Sum-rule bounds on the polarizability of H₃CS⁻

H₃CS⁻ has C–S in that order along the threefold axis z, and one H in the yz plane. It has C–H = 1.12 Å, C–S = 1.83 Å and ∠HCS = 114°. Ĥ is the Coulomb Hamiltonian of 6 electrons (20 more are frozen) in 6 orbitals: 7a₁² 3e⁴ of Hartree–Fock (RHF) in aug-cc-pVDZ, and the 3 virtual combinations spanning their coupled response to an electric field along z. Its rounded integrals define a finite-basis problem, not the continuum one. Energies are in Eh, with totals counted from E(RHF) = −437.151 Eh. The Fock levels are 7a₁ −0.239 (56% on S), 3e −0.085 (95% on S), v₁ 0.336 and v₂ 0.362. Percentages are uncertified weights of orbitals on sets of like atoms and, below, of vectors in excitations i → a of the RHF determinant (only the largest are listed).

ψ is the lowest of 95 ¹A′ states (in Cs). An excited state n, at ω above it, has strength s = |⟨n|Z|ψ⟩|², where Z sums the electrons' coordinates. Bound α_zz = 2Σs/ω in atomic units, from the sums m_k = Σsωᵏ, which are expectation values in ψ, and a sharp floor under ω. Bounds are rounded outwards. Widths are taken from the printed bounds; other table entries, intermediate steps and diagnostics use unrounded values.

Z takes ψ into 94 excited ¹A′ states, as 52% 7a₁ → v₁ and 46% 3e → v₂. The lowest (99% 3e → v₁) has ω ≥ Δ = 0.200. Both ψ and Δ come from an untimed diagonalization, and are then verified. The sums are m₀ = 8.47954, m₁ = 3.01032, m₂ = 1.09397 and m₃ = 0.410529. Putting every ω at Δ gives Unsöld's α_zz ≤ 2m₀/Δ = 16.959/0.200 ≈ 84.8. The mean is a₁ = m₁/m₀ = 0.35501, so by convexity α_zz ≥ 16.959/0.35501 ≈ 47.7. With the variance b₁² = m₂/m₀ − a₁² ≈ 0.00298, the worst case is a 2×2 matrix with elements a₁, b₁ and a* that has one level at Δ. That needs a* = 0.200 + 0.00298/(0.35501 − 0.200) ≈ 0.2192, so α_zz ≤ 16.959/(0.35501 − 0.00298/0.2192) ≈ 49.7. From m₃ the true element is a₂ ≈ 0.5218, and 16.959/(0.35501 − 0.00298/0.5218) ≈ 48.55 is a lower bound again. In general the sums through m_2k fix k Lanczos steps, and α_zz = 2m₀/(a₁ − b₁²/(a₂ − b₂²/…)). As the derivatives of 1/ω alternate in sign, this is too low when cut off after a_k (Gauss), and too high when closed by the a* that puts a pole at Δ (Radau):
k | a_k | b_k | a* | α_zz ≥ | ≤ | width/middle
1 | 0.3550 | 0.05460 | 0.2192 | 47.7 | 49.7 | 4.1%
2 | 0.5218 | 0.3162 | 0.5306 | 48.55 | 49.01 | 0.94%
3 | 0.9671 | 0.3080 | 0.4173 | 48.749 | 48.832 | 0.17%
4 | 0.9789 | 0.4718 | 0.5964 | 48.777 | 48.800 | 0.047%
5 | 2.080 | 0.4136 | 0.3153 | 48.7813 | 48.7832 | 0.0039%

The 5 steps take 0.4 ms. At k = 2, Gauss puts the rounded strengths 7.787 at 0.339 and 0.693 at 0.538, and Radau 0.516 at 0.200, 7.912 at 0.362 and 0.052 at 0.845. The uncertified spectrum's main lines are 2.42 at 0.285 (95% 3e → v₂) and 5.99 at 0.380 (96% 7a₁ → v₁). Radau's pole at Δ gives 11% of its bound, but that level is dark. The upper side has 49% of the unrounded slack. The oscillator strengths sum to 2m₁ = 6.02, against 6 active electrons.

For comparison, coupled Hartree–Fock with all electrons and all of aug-cc-pVDZ gives α_zz = 59.8 (uncertified). At a frequency ν < 0.200, 2/ω becomes 1/(ω − ν) + 1/(ω + ν). At k = 5, the ν² coefficient of α_zz lies in [429.61, 430.11], and α_zz(ν) in:
ν | k = 1 | k = 2 | k = 5
0.06 | [49.1, 51.7] | [50.07, 50.76] | [50.3833, 50.3875]
0.12 | [53.9, 59.6] | [55.2, 57.4] | [55.971, 55.999]
0.18 | [64.3, 101.8] | [66.9, 85.4] | [69.29, 69.92]

Changing C–S from 1.83 Å, with new orbitals:
C–S | Δ | m₀ | a₁ | b₁ | α_zz at k = 1 | at k = 5
2.10 Å | 0.153 | 9.033 | 0.3244 | 0.0461 | [55.6, 58.0] | [56.2091, 56.2104]
2.50 Å | 0.100 | 9.457 | 0.2563 | 0.0517 | [73.8, 81.1] | [75.3969, 75.4039]
2.90 Å | 0.074 | 9.782 | 0.2106 | 0.0661 | [92.8, 115.6] | [98.819, 98.832]

So α_zz rises at each step from 1.83 Å to 2.90 Å.